Free energy of the spin-½ XYZ model on the hyperkagome lattice at T = 12

The infinite hyperkagome lattice has sites A to F in each cell (x,y,z). The bonds are A–B(1,0,0), A–C, A–D, A–F(0,0,−1), B–C, B–E, B–F(−1,0,−1), C–D, C–E, D–E(0,−1,0), D–F, E–F(0,1,0) and their translates, where a bare letter means cell 0. Each site has Pauli matrices X, Y, Z, and H is the sum of XᵢXⱼ + 2 YᵢYⱼ + 3 ZᵢZⱼ over bonds. Bound f = −T ln tr e^(−H/T) per site.

Bounds are rounded outwards (lower ones down, upper ones up). Gaps and their scale Δ come from the printed numbers, and Δ is rounded up.

Cover the lattice with copies of a tile of N sites. The product of their Gibbs states gives Nf ≤ −T ln tr e^(−H_tile/T) + ⟨cut bonds⟩ (Gibbs–Bogoliubov). For a lower bound, put bonds related by H's symmetries in one class, and divide each coupling in the tile by the share of its class that the tiles keep. H is then the mean of that tiling's symmetric images, and as f is concave in H, Nf is at least the scaled tile's free energy.

The tile 1 = A, 2 = B, 3 = C, 4 = D, 5 = E, 6 = F has the trace e^(3/2) + e^(1.28) + e^(1.27) + e^(1.27) + e^(1.19) + … ≈ 87.295, and the cut bonds average zero, so f ≤ −8.9385. Scaling 1–3, 2–3, 1–4, 3–4, 2–5, 3–5, 4–6 by 12/7 makes the trace e^(18/7) + e^(2.19) + e^(2.18) + e^(2.17) + e^(2.05) + … ≈ 146.4, so f ≥ −9.9727.

Now order the sites by z, then y, then x, then letter. Give each a shield, a few earlier sites, and let h be its bonds to earlier sites. By strong subadditivity, f is at least the mean over sites of ⟨h⟩ − T[S(site and shield) − S(shield)]. Each term alone is at least −T ln λmax(R), where R is e^(−h/T) traced over the site.
A has the earlier neighbour F(0,0,−1), and R = 2.106. Its shield then grows by E(0,−1,0), A(−1,0,0), F(−1,0,−1).
B has the earlier neighbours A(−1,0,0), F(−1,0,−1), and R has eigenvalues 2.000, 2.162, 2.306, 2.392. Its shield then grows by A, E(0,−1,0).
C has the earlier neighbours B, A, and R has eigenvalues 2.000, 2.162, 2.306, 2.392. Its shield then grows by E(0,−1,0), F(0,1,−1).
D has the earlier neighbours C, A, E(0,−1,0), and R has eigenvalues 2.106 (×4), 2.341 (×2), 2.760 (×2). Its shield then grows by F(−1,0,0).
E has the earlier neighbours C, B, and R has eigenvalues 2.000, 2.162, 2.306, 2.392. Its shield then grows by F(0,1,−1), F(−1,1,−1).
F has the earlier neighbours D, E(0,−1,0), and R has eigenvalues 2.000, 2.162, 2.306, 2.392. Its shield then grows by F(−1,0,0), F(−1,−1,0).
So −2 ln(2.106 × 2.392 × 2.392 × 2.760 × 2.392 × 2.392) gives f ≥ −10.50. The Markov entropy decomposition instead minimizes that mean over density matrices that agree wherever their images under H's symmetries overlap, with shields grown to k sites. Its gap to the best tiling's f ≤ −8.9385 is given relative to Δ = 1.05, the most that the best lower bound lets f lie below −T ln 2.
k | unknown averages | f ≥ | gap/Δ | time
1 | 30 | −9.4403 | 48% | 0.2 s
2 | 33 | −9.4386 | 48% | 0.1 s
3 | 159 | −9.3682 | 41% | 0.3 s
4 | 636 | −9.3660 | 41% | 2 s

These are some uncertified averages in the density matrices that attain those bounds, with a dash where none of them holds the sites.
average | k = 1 | k = 2 | k = 4
⟨XX⟩ on A, B(1,0,0) | −0.107 | −0.106 | −0.103
⟨YY⟩ on A, B(1,0,0) | −0.154 | −0.154 | −0.148
⟨ZZ⟩ on A, B(1,0,0) | −0.204 | −0.204 | −0.193
⟨ZZ⟩ on A, E(0,−1,0) | 0.049 | 0.012 | 0.035
⟨ZZ⟩ on F(0,0,−1), E(0,−1,0) | – | −0.050 | −0.009
⟨ZZ⟩ on B, A | 0.472 | 0.500 | 0.037

With translations as the only lattice symmetry, k = 3 gives −9.3754. For comparison, the high-temperature series −T ln 2 − 14T⁻¹ + 12T⁻² + (415/3)T⁻³ is no bound. It is set beside the bounds on f here.
T | k = 3 ≥ | tiles ≤ | series
48 | −33.558 | −33.438 | −33.556
24 | −17.194 | −16.963 | −17.188
12 | −9.369 | −8.938 | −9.321
6 | −5.970 | −5.239 | −5.518
3 | −4.738 | −3.705 | −0.289